Lowest level of a polyomino of 19 squares with free, attractive and repulsive walls

· · A B · ·
· C D E · ·
· F G H I J
K L M N O ·
· P Q R S ·

In the union of these 19 unit squares, a particle has the energy ∫|∇ψ|² + ∮αψ², so that ∂ψ/∂n + αψ = 0 on the boundary. Here α = 3 along the bottom of K, the left of A and the right of J; α = −2 along the bottom of PQRS, the left of CF and the bottom of J; and α = 0 (free, or Neumann) on every other wall. Bound the lowest eigenvalue λ, in the continuum, and decide its sign. How does λ respond to a change of one wall?

Bounds are rounded outwards (lower ones down, upper ones up). Gaps come from the printed numbers.

A constant ψ gives λ ≤ (3×3 − 2×7)/19 = −5/19. Along a straight run of squares, the energy per unit probability is at least the lowest level of an interval with the same length and end coefficients.

direction | runs | length | α at the ends | level ≥
along x | AB | 2 | 0, 3 | 0.4553
along x | CDE | 3 | −2, 0 | −4.0001
along x | FGHIJ | 5 | −2, 3 | −4.0000
along x | KLMNO | 5 | 0, 0 | 0
along x | PQRS | 4 | 0, 0 | 0
along y | ADGMQ, BEHNR | 5 | −2, 0 | −4.0001
along y | CFLP | 4 | −2, 0 | −4.0001
along y | IOS | 3 | −2, 0 | −4.0001
along y | J | 1 | −2, 0 | −4.2657
along y | K | 1 | 0, 3 | 1.4219

No square's two runs are cheaper than J's, so slicing gives λ ≥ −8.2657.

From above, try a piecewise bilinear ψ with these corner values:

 ·  ·  0  0  0  ·  ·
 ·  0  0  0  0  ·  ·
 ·  0  0  0  0  0  0
 0  0  0  0  0  0  0
 0  1  2  2  2  2  ·
 · 17 17 18 18 18  ·

Summed over A to S, ∫|∇ψ|² = (0 + 0 + 0 + 0 + 0 + 0 + 0 + 0 + 0 + 0 + 4 + 16 + 24 + 24 + 24 + 1444 + 1444 + 1536 + 1536)/6 = 3026/3 and ∫ψ² = (0 + 0 + 0 + 0 + 0 + 0 + 0 + 0 + 0 + 0 + 4 + 28 + 48 + 48 + 48 + 3802 + 4144 + 4368 + 4368)/36 = 8429/18. The integral of ψ² is 3730/3 where α = −2 and 1/3 where α = 3. So λ ≤ −26586/8429 ≤ −3.154.

Hersch's method gives each shared edge its own number p, and adds p∫ψ² over that edge to the energy on one side and −p∫ψ² on the other, which changes nothing in total. Each square then separates into intervals with these Robin coefficients at their ends (α at walls), and λ is at least the lowest square's level. The table gives each interval's two coefficients and its ground state, with rounded constants and coordinates measured within the square, and adds up the exact levels, each rounded down.

square | x ends: ground state | y ends: ground state | level ≥
A | (3, 1.546): sin(1.76x + 0.53) | (−2.638, 0): cosh(2.66(1−y)) | 3.0998 − 7.0956 = −3.9958
B | (−1.546, 0): cosh(1.66(1−x)) | (−0.893, 0): cosh(1.11(1−y)) | −2.7609 − 1.2331 = −3.9940
C | (−2, 2.162): sinh(2.00(1−x) + 1.6) | (−0.007, 0): cosh(0.0838(1−y)) | −3.9884 − 0.0071 = −3.9955
D | (−2.162, 0.242): cosh(2.20(1−x) + 0.11) | (−0.29, 2.638): sin(0.930(1−y) + 0.34) | −4.8604 + 0.8641 = −3.9963
E | (−0.242, 0): cosh(0.513(1−x)) | (−1.902, 0.893): cosh(1.93(1−y) + 0.50) | −0.2629 − 3.7311 = −3.9940
F | (−2, 0.363): cosh(2.05(1−x) + 0.18) | (0.2, 0.007): cos(0.441y − 0.43) | −4.1908 + 0.1947 = −3.9961
G | (−0.363, 0.091): cosh(0.579(1−x) + 0.16) | (−1.853, 0.29): cosh(1.91(1−y) + 0.15) | −0.3348 − 3.6613 = −3.9961
H | (−0.091, −0.11): cosh(0.452x − 0.20) | (−1.946, 1.902): cosh(1.95(1−y) + 2.2) | −0.2046 − 3.7906 = −3.9952
I | (0.11, 0.628): cos(0.801x − 0.14) | (−2.096, 0): cosh(2.15(1−y)) | 0.6419 − 4.6367 = −3.9948
J | (−0.628, 3): sin(0.520(1−x) + 0.17) | (−2, 0): cosh(2.07(1−y)) | 0.2703 − 4.2657 = −3.9954
K | (0, −2.283): cosh(2.33x) | (3, 0): cos(1.19(1−y)) | −5.4146 + 1.4219 = −3.9927
L | (2.283, 0.132): sin(1.20x + 0.48) | (−2.278, −0.2): cosh(2.33(1−y) − 0.086) | 1.4340 − 5.4282 = −3.9942
M | (−0.132, −0.016): cosh(0.392(1−x) − 0.041) | (−1.958, 1.853): cosh(1.96(1−y) + 1.8) | −0.1534 − 3.8424 = −3.9958
N | (0.016, −0.001): cos(0.122x − 0.13) | (−2.001, 1.946): cosh(2.00(1−y) + 2.1) | 0.0149 − 4.0082 = −3.9933
O | (0.001, 0): cos(0.0316(1−x)) | (−2.001, 2.096): sinh(2.00(1−y) + 1.9) | 0.0009 − 3.9971 = −3.9962
P | (0, −0.015): cosh(0.123x) | (−2, 2.278): sinh(2.00(1−y) + 1.4) | −0.0151 − 3.9805 = −3.9956
Q | (0.015, −0.008): cos(0.0828x − 0.18) | (−2, 1.958): cosh(2.00(1−y) + 2.3) | 0.0068 − 4.0032 = −3.9964
R | (0.008, −0.004): cos(0.0630x − 0.13) | (−2, 2.001): sinh(2.00(1−y) + 4.1) | 0.0039 − 4.0000 = −3.9961
S | (0.004, 0): cos(0.0632(1−x)) | (−2, 2.001): sinh(2.00(1−y) + 4.1) | 0.0039 − 4.0000 = −3.9961

Hence λ ≥ −3.9964, set by Q. Subdividing tightens this. Each row below uses the optimal p on its grid for the lower bound, and Rayleigh–Ritz with piecewise biquadratic functions for the upper one. The best trial state's kinetic energy is 4.03. Graded parts grow as 1:3:5:… from both ends.

parts per side | numbers p | functions | lower | upper | gap/kinetic energy | time
1 | 27 | 99 | −3.9960 | −3.9283 | 1.7% | 10 ms
2 equal | 130 | 349 | −3.9942 | −3.9860 | 0.20% | 20 ms
4 graded | 564 | 1305 | −3.9927 | −3.9908 | 0.047% | 70 ms
8 graded | 2344 | 5041 | −3.99217 | −3.99186 | 0.0077% | 0.2 s
16 graded | 9552 | 19809 | −3.992017 | −3.991952 | 0.0016% | 0.8 s

The attraction pulls λ below zero, which the constant trial state is the first to prove.

With a single wall changed, the same two methods give these enclosures of λ, for seven of the 14 walls.

wall | α | lower | upper
bottom of K | 3 → 0 | −3.994 | −3.993
bottom of PQRS | −2 → 0 | −3.504 | −3.501
left of CF | −2 → 0 | −3.992 | −3.991
left of A | 3 → 0 | −3.993 | −3.991
bottom of J | −2 → 0 | −3.992 | −3.991
right of J | 3 → 0 | −3.993 | −3.992
left of K | 0 → ∞ | −3.992 | −3.991